A donor off centre in a square quantum well in a magnetic field

An electron between hard walls at z = 0 and 0.5 has H = ½(p + A)² − 1/r, with r measured from z = 0.125 on the axis, and A = 0.25(−y, x), in effective atomic units. In the continuum, enclose E, the lowest level with L_z = 0, measured from 2π² + 0.25.

Bounds are rounded outwards (lower ones down, upper ones up), with the costs Δ rounded down, and θ and the lowest K up. Percentages come from the printed bounds, and the one after “at most” is rounded up.

With ρ the distance in the plane, 1/r ≤ 1/ρ, and dropping the diamagnetic term gives the two-dimensional level n = 1/2, E ≥ −2 − 0.25, the last term being B(L_z − 1)/2.

Subband n is sin(nπz/0.5). The next six subbands, 2, 3, 4, 5, 6 and 7, cost 3, 8, 15, 24, 35 and 48 times 2π² more than the lowest, or at least Δ = 59.2, 157, 296, 473, 690 and 947. Hydrogen's ground state and the diamagnetic inequality give ⟨1/r⟩ ≤ √(2⟨K⟩) for the whole kinetic energy K. The ratio of that bound to K's excess over the threshold falls as K grows. So in the higher subbands it is greatest at their lowest K, about 79.3, where it's √158.6/59.2 ≤ θ = 0.22. So 0.78Δ is left after the attraction. Let V(ρ) be the elements of 1/r from the lowest subband, with V₁ the diagonal one. Keeping that subband alone, the planar well of depth V₁ bounds E from above. Completing a square with each higher subband's remaining cost gives the deeper well W = V₁ + ΣV²/(0.78Δ), which bounds it from below. The table shows three of the V. Its W sums five, unrounded, and charges the rest of the variance to the sixth Δ.
ρ | 1/ρ | V₁ | V to 2 | V to 3 | V to 4 | variance of 1/r | W | 0.78/ρ + 0.42 + 0.03125ρ²
0.02 | 50.0 | 12.8 | 9.1 | 3.4 | −1.3 | 130 | 14.7 | 39.4
0.03 | 33.3 | 11.2 | 7.0 | 2.1 | −1.1 | 68 | 12.3 | 26.4
0.05 | 20.0 | 9.16 | 4.6 | 0.89 | −0.83 | 25 | 9.63 | 16.0
0.09 | 11.1 | 6.90 | 2.4 | 0.078 | −0.42 | 6.2 | 7.03 | 9.09
0.1 | 10.0 | 6.51 | 2.1 | 0.0025 | −0.36 | 4.6 | 6.61 | 8.22
0.2 | 5.00 | 4.15 | 0.66 | −0.13 | −0.062 | 0.45 | 4.15 | 4.32
0.4 | 2.50 | 2.35 | 0.13 | −0.045 | 2.2e-4 | 0.020 | 2.35 | 2.38
0.7 | 1.43 | 1.40 | 0.030 | −0.012 | 0.0014 | 0.0010 | 1.40 | 1.55
1 | 1.00 | 0.989 | 0.011 | −0.0043 | 6.8e-4 | 1.3e-4 | 0.989 | 1.23
2 | 0.500 | 0.499 | 0.0014 | −5.8e-4 | 1.1e-4 | 2.3e-6 | 0.499 | 0.935
The last column is proved to exceed W, so E ≥ −0.25 − 0.42 − 0.78²/(2·0.5²) ≥ −1.89. The mean squared separation along z is 0.25·(7/48 − 0.5/π²) ≈ 0.0238, so far out V₁ ≈ 1/ρ − 0.0119/ρ³.

Fine staircases put V₁'s level between −1.4473 and −1.4435, so E ≤ −1.4435. All the V² add up to the variance of 1/r in the lowest subband, so W's sum can stop after a few terms, with the remainder charged to the next Δ:
terms | next Δ | lower | gap/binding | seconds
0 | 59.2 | −1.4709 | 1.9% | 0.6
1 | 157 | −1.4656 | 1.5% | 0.6
2 | 296 | −1.4643 | 1.4% | 0.6
3 | 473 | −1.4638 | 1.4% | 0.6
5 | 947 | −1.4635 | 1.4% | 0.6
So one subband misses at most 1.4% of the binding energy, which is taken at the upper bound. The staircases' own error is 19% of the last gap.

The one-subband state has ⟨ρ⟩ ≈ 0.705 and ⟨V₁⟩ ≈ 2.09, and ⟨V²⟩/Δ is 0.68/59.2 ≈ 0.011 for 2, 0.056/157 ≈ 3.6e-4 for 3, 0.016/296 ≈ 5.4e-5 for 4, 0.073/473 ≈ 1.5e-4 for 5 and 0.065/690 ≈ 9.4e-5 for 6 (uncertified).

Scaling the whole geometry, with each E measured from its own subband:
width | θ | lower | upper | gap/binding
0.15 | 0.064 | −1.85261 | −1.84826 | 0.24%
0.3 | 0.13 | −1.64278 | −1.63287 | 0.61%
0.4 | 0.18 | −1.5433 | −1.5287 | 0.96%
0.5 | 0.22 | −1.4635 | −1.4435 | 1.4%
0.6 | 0.26 | −1.3981 | −1.3718 | 1.9%